The ³L terms of i⁴ with Coulomb repulsion in a trap: a test of Hund's first rule by pair counting

Four electrons occupy the 26 states of one l = 6 shell, without spin–orbit coupling. With n_λ the number of pairs of orbital angular momentum λ,
H = 100 n₀ + 52 n₁ + 40 n₂ + 17 n₃ + 11 n₄ − 4 n₅ − 6 n₆ − 16 n₇ − 14 n₈ − 20 n₉ − 11 n₁₀ − 12 n₁₁ + 32 n₁₂,
scaled and rounded from Coulomb repulsion between nodeless oscillator orbitals, less its monopole part. Bound E, the lowest of the twelve ³L terms, and compare it with the term that Hund's rules pick.

Bounds are rounded outwards (lower ones down, upper ones up), the certificate's collected terms down, and the distance to Hund's term up. Gaps and percentages come from the printed numbers.

Hund's term ⁵X occurs once and contains the determinant with m = 6, 5, 4, 3 up. That has n₇ ≈ 0.557, n₉ = 29/17 and n₁₁ = 71/19, so, from the unrounded numbers, E(⁵X) ≈ −87.88.

Minimizing ⟨H⟩ over mean n_λ ≥ 0, under conditions that every state obeys, bounds E from below. Of the 6 pairs, spin 1 makes Y = n₁ + n₃ + n₅ + n₇ + n₉ + n₁₁ = S(S + 1)/2 + 3·4·2/8 = 4 triplets. L = 8 fixes X = 2 n₁ + 6 n₂ + 12 n₃ + 20 n₄ + 30 n₅ + 42 n₆ + 56 n₇ + 72 n₈ + 90 n₉ + 110 n₁₀ + 132 n₁₁ + 156 n₁₂ at 72 + 4·2·42 = 408. So E ≥ −96.8, at n₇ = 48/17, n₈ = 2 and n₉ = 20/17. The squares of the charge and spin multipoles of rank k ≤ 12 can't be negative: G_k = 4 + 2 Σ R_k n_λ ≥ 0 and G′_k = 12 + 2 (Σ_(λ odd) − 3 Σ_(λ even)) R_k n_λ ≥ 0, with the 6j symbol R_k = 13(−1)^λ{6 6 λ; 6 6 k}. With v particles unpaired (the seniority), the quasi-spin Casimir gives n₀ = (4 − v)(24 − v)/52. Only v = 4 occurs here, so n₀ = 0.

Each step imposes the violated condition that raises the bound most. Bounds come from the unrounded minima.
1. G₂ = 4 + (770 n₀ + 715 n₁ + 609 n₂ + 460 n₃ + 280 n₄ + 85 n₅ − 105 n₆ − 266 n₇ − 370 n₈ − 385 n₉ − 275 n₁₀ + 484 n₁₂)/385 is −1.05 there. Imposing G₂ ≥ 0 gives E ≥ −86.7, at n₆ ≈ 0.335, n₇ ≈ 3.34, n₈ ≈ 1.66 and n₁₁ ≈ 0.659.
Now all 24 hold. For a certificate, subtract the conditions with rounded multipliers, collect terms, and give all 6 pairs the lowest coefficient:
H ≥ H − 10 G₂ + 5.3 (Y − 4) + 0.038 (X − 408)
≥ −76.71 + 80.00 n₀ + 38.80 n₁ + 24.40 n₂ + 10.80 n₃ + 4.48 n₄ + 0.23 n₅ − 1.68 n₆ − 1.67 n₇ − 1.66 n₈ − 1.28 n₉ + 0.32 n₁₀ − 1.69 n₁₁ + 25.35 n₁₂
≥ −76.71 − 6·1.69 ≥ −86.9. The unrounded certificate, which isn't printed, proves the stronger −86.7.

The best ³L vector in 115 determinants, with n_λ ≈ 0, 0.004, 0.02, 0.11, 0.32, 0.69, 0.83, 1.16, 0.63, 1.35, 0.21, 0.68, 0.003, gives E ≤ −66.1. Its excess of 20.8 over −86.9 comes from the certificate's terms (multiplier times value in the unrounded state), led by 10·1.43 for G₂ (69%), 6.17·0.317 for n₄ (9%), 12.49·0.111 for n₃ (7%), 1.92·0.694 for n₅ (6%) and 0.41·1.35 for n₉ (3%). The linear program (4 ms) leaves a gap of 94% of 21.8, that vector's distance to ⁵X. For O cubic in the fermion operators, O†O + OO† ≥ 0 has no three-body part. These T1 and T2 conditions (0.3 s) raise the bound to −80.3 (gap 65%).
So 7.5 ≤ E − E(⁵X) ≤ 21.8, with the lower bound from the run with T1 and T2, whose own certificate isn't printed. The ³L terms obey Hund's first rule, as is proved from step 1 on.

Lower and upper bounds on the lowest term of each of these types, measured from ⁵X:
term | how many | linear program | + T1, T2 | at most
³G | 9 | 3.0 | 10.3 | 22.3
³H | 13 | 2.7 | 9.8 | 22.6
³I | 11 | 2.2 | 9.1 | 24.2
³K | 14 | 1.7 | 8.3 | 22.6
³L | 12 | 1.1 | 7.5 | 21.8
³M | 14 | 0.4 | 6.5 | 22.6
³N | 11 | −0.4 | 5.4 | 18.5
³O | 12 | −1.1 | 4.2 | 15.9
³Q | 9 | −1.9 | 3.0 | 15.4